Certifying the spin gap of isoxazole in the Hubbard model

The molecule is C₃H₃NO, with the SMILES c1cnoc1. Its five heavy atoms, numbered in that order, have one π orbital each, and the five bonds are 1–2–3–4–5 and 1–5. The Hamiltonian is H = −t Σ hᵢⱼ + Σ εᵢnᵢ + U Σ nᵢ↑nᵢ↓, where hᵢⱼ = Σσ (c†ᵢσ cⱼσ + h.c.) hops along a bond. Here t = 1 and U = 1, so energies are in units of t. The site energy εᵢ is −0.5 on nitrogen 3, −2.5 on oxygen 4, and 0 elsewhere.

For six π electrons in this finite lattice model, E(S) is the lowest energy with total spin S. Which spin lies lowest, and by how much?

Bounds are rounded outwards (lower ones down, upper ones up). Gaps and percentages come from the rounded numbers.

The Hückel levels are −3.279, −1.360, −0.811, 0.880 and 1.570, so six free electrons close a shell below a gap of 1.691. Atom by atom, the frontier orbitals are (0.45, −0.22, −0.63, 0.03, 0.59) at −0.811 and (0.18, 0.43, −0.56, 0.34, −0.59) at 0.880.

S | multiplets | free electrons | E(S) ≤ (numerical eigenvector)
0 | 50 | −10.90 | −9.071
1 | 45 | −9.21 | −7.605
2 | 5 | −6.28 | −5.278

The trial states suggest Δ = E(1) − E(0) ≈ 1.466, but a positive lower bound on Δ needs a lower bound on E(1) above −9.071. We minimize ⟨H⟩ over moments for which ⟨A†B⟩ is a positive semidefinite matrix, and verify the dual solution in interval arithmetic. The sector enters as ⟨A†Z⟩ = 0 for Z = Σnᵢ − 6 and the total Sᶻ − S and S⁺, which annihilate a multiplet's top state. Rung 0 draws A and B from 1, cᵢσ, nᵢ, nᵢ↑nᵢ↓, cᵢ↑cᵢ↓ and the spins Sᵢ, and each later rung adds a family, all together with adjoints, spin-rotated images and i ↔ j.

rung | added | moments | seconds | E(0) ≥ | E(1) ≥ | Δ ≥ | Δ ≤
0 | – | 80 and 145 | 0.1 | −9.893 | −8.198 | 0.873 | 2.288
1 | nᵢ↓cᵢ↑ on the 5 atoms | 110 and 205 | 0.2 | −9.104 | −7.672 | 1.399 | 1.499
2 | Sᶻᵢcⱼ↑ + S⁻ᵢcⱼ↓ on the 5 bonds | 205 and 410 | 0.5 | −9.081 | −7.621 | 1.450 | 1.476
3 | Sᶻᵢcₖ↑ + S⁻ᵢcₖ↓ on the 5 pairs i, k two bonds apart | 320 and 715 | 1.5 | −9.074 | −7.614 | 1.457 | 1.469

Rung 0 is the first to prove Δ > 0, and the last bracket is 0.82% as wide as the expected gap. For the other spins, a certified diagonalization gives E(2) ≥ −5.279. So the ground state is a singlet, and these bounds put every other spin at least 1.457 higher. Here the sectors are small enough for verified Cholesky factorizations of H − E. With the numerical eigenvectors they give −9.0719 ≤ E(0) ≤ −9.0718 and −7.6056 ≤ E(1) ≤ −7.6055, so 1.4662 ≤ Δ ≤ 1.4664. The differences of each rung's two lower bounds, 1.432, 1.460 and 1.460 from rung 1 on, are only estimates. At rung 3, a rotation-invariant mixture with only ⟨S²⟩ ≥ 2 has 320 moments and gives E(1) ≥ −8.187, a loss of 0.573. Keeping Sᶻ = 1 but dropping the condition on S⁺ gives −7.614, with no loss at these digits.

Some uncertified moments at rung 3, beside the trial states', are:

moment | S = 0, optimum | S = 0, trial | S = 1, optimum | S = 1, trial
⟨Sᶻ₁⟩ | 0.000 | 0.000 | 0.089 | 0.086
⟨Sᶻ₂⟩ | 0.000 | 0.000 | 0.104 | 0.103
⟨Sᶻ₃⟩ | 0.000 | 0.000 | 0.373 | 0.376
⟨Sᶻ₄⟩ | 0.000 | 0.000 | 0.069 | 0.067
⟨Sᶻ₅⟩ | 0.000 | 0.000 | 0.364 | 0.367
⟨h₁₂⟩ | 1.154 | 1.153 | 1.557 | 1.574
⟨h₁₅⟩ | 1.521 | 1.523 | 0.771 | 0.769
⟨h₂₃⟩ | 1.519 | 1.521 | 0.704 | 0.698
⟨h₃₄⟩ | 0.801 | 0.800 | 0.451 | 0.447
⟨h₄₅⟩ | 0.914 | 0.913 | 0.449 | 0.441
electrons per orbital at −1.360 | 1.988 | 1.988 | 1.959 | 1.966
electrons per orbital at −0.811 | 1.978 | 1.979 | 1.026 | 1.019
electrons per orbital at 0.880 | 0.023 | 0.022 | 0.980 | 0.987
electrons per orbital at 1.570 | 0.014 | 0.013 | 0.036 | 0.030